Three strictly correlated electrons in a three-dimensional harmonic dot

In continuous three-dimensional space, three electrons have the angle-averaged density ρ of oscillator orbitals of unit length. By radial nodes and angular momentum, the occupations are 2 in (0, 0) and 1 in (0, 1). Pairs at distance d repel with w = 1/√(d² + 1). V is the least mean repulsion of any plan, a joint distribution of the 3 positions with density ρ.

Bounds on V are rounded outwards (lower ones down, upper ones up), and percentages come from the printed numbers.

A first bound uses only ∫r²ρ = 2·1.5 + 1·2.5 = 5.5. As Σ_{i<j} d² = 3Σ|r_i|² − |Σr_i|², the mean d² of the 3 pairs is at most 1·5.5 = 5.5, and since w is falling and convex in d², V is at least 3 times w at that d²: V ≥ 1.17.

Upper bounds. The mean number N(r) within r is 1, 2 at r = 0.997, 1.45. Cut ρ into 1200 thin shells of equal weight, deal them into 400 equally likely configurations, optimize each one's angles and rotate it at random. Placing electrons at N(r) = t, 1 + t, 2 + t for 0 < t < 1 gives V ≤ 1.28088, the zigzag t, 2 − t, 2 + t gives 1.26845, and annealing the deal gives 1.26393 (2 s).

Lower bounds. Suppose w ≥ g = u(r) + u(r′) + Σ_{l≤L} K_l(r, r′) P_l(cos θ) at all radii and mutual angles θ, where each kernel K_l is positive semidefinite. Summed over all pairs and self-pairs, its term is a sum of squared multipole moments, which average at least those of ρ (zero for l > 0). So V ≥ 2∫ρu + ½∬ρρK₀ − ½Σ∫ρK_l(r, r). A semidefinite program finds g in 18 radial splines, and interval arithmetic checks it everywhere, lowering it slightly where needed. Gaps to the best plan are relative to its repulsion:
L | unknowns | V ≥ | gap | time | g at r = r′ = 1.2
0 | 171 | 1.14262 | 9.6% | 6 s | 0.385
1 | 342 | 1.26357 | 0.028% | 8 s | 0.491 + 0.116 cos θ
2 | 513 | no gain | 0.028% | 9 s | 0.491 + 0.116 cos θ
3 | 684 | no gain | 0.028% | 10 s | 0.491 + 0.116 cos θ
Terms of g under 0.0005 in size are left out.

So 1.26357 ≤ V ≤ 1.26393. What follows is uncertified.

The bound's derivative approximates the Kantorovich potential v = δV/δρ; a trap −v would balance the repulsion. The last three columns are averages over the best plan, for an electron at r and for the count within r:
r | N(r) | ρ | v − v(2.1) | outward force | distance to nearest neighbour | count's variance
0.53 | 0.20 | 0.30 | 0.438 | 0.25 | 1.8 | 0.16
0.8 | 0.60 | 0.23 | 0.363 | 0.29 | 1.6 | 0.26
0.95 | 0.90 | 0.19 | 0.319 | 0.30 | 1.8 | 0.39
1.1 | 1.23 | 0.15 | 0.274 | 0.30 | 1.8 | 0.24
1.2 | 1.46 | 0.13 | 0.243 | 0.30 | 1.9 | 0.25
1.4 | 1.90 | 0.084 | 0.184 | 0.29 | 2.0 | 0.56
1.5 | 2.10 | 0.066 | 0.156 | 0.28 | 1.9 | 0.57
1.7 | 2.43 | 0.039 | 0.100 | 0.27 | 1.9 | 0.38
2.1 | 2.82 | 0.011 | 0 | 0.23 | 2.5 | 0.15

How closely the rounded series for g follow w at r = r′ = 1.2:
θ | w | L = 1 | L = 2
15° | 0.954 | 0.603 | 0.603
30° | 0.849 | 0.591 | 0.591
45° | 0.737 | 0.573 | 0.573
60° | 0.640 | 0.549 | 0.549
75° | 0.565 | 0.521 | 0.521
90° | 0.508 | 0.491 | 0.491
105° | 0.465 | 0.461 | 0.461
120° | 0.434 | 0.433 | 0.433
150° | 0.396 | 0.391 | 0.391
180° | 0.385 | 0.375 | 0.375

Each program's dual is a relaxed pair distribution. In any plan 3 + 2⟨Σ_{i<j} P_l(cos θ)⟩ is a mean square, but these distributions need to keep it nonnegative only for l ≤ L:
l | L = 1 | L = 2 | plan
1 | 0.1 | 0.05 | 0.03
2 | 2.3 | 2.3 | 2.3
3 | 5 | 5 | 5
4 | 1.4 | 1.4 | 1.6
5 | 2.6 | 2.6 | 2.5
6 | 5 | 5 | 4

Some of the plan's configurations, as radii and angles from the outermost, with their repulsion before rounding:
1.7 at 0°, 1.7 at 131°, 0.42 at 114°: repulsion 1.23
1.9 at 0°, 1.3 at 122°, 0.62 at 110°: repulsion 1.26
2.3 at 0°, 0.97 at 115°, 0.75 at 108°: repulsion 1.23
2.0 at 0°, 0.94 at 115°, 0.86 at 113°: repulsion 1.26
1.3 at 0°, 1.3 at 119°, 0.95 at 120°: repulsion 1.31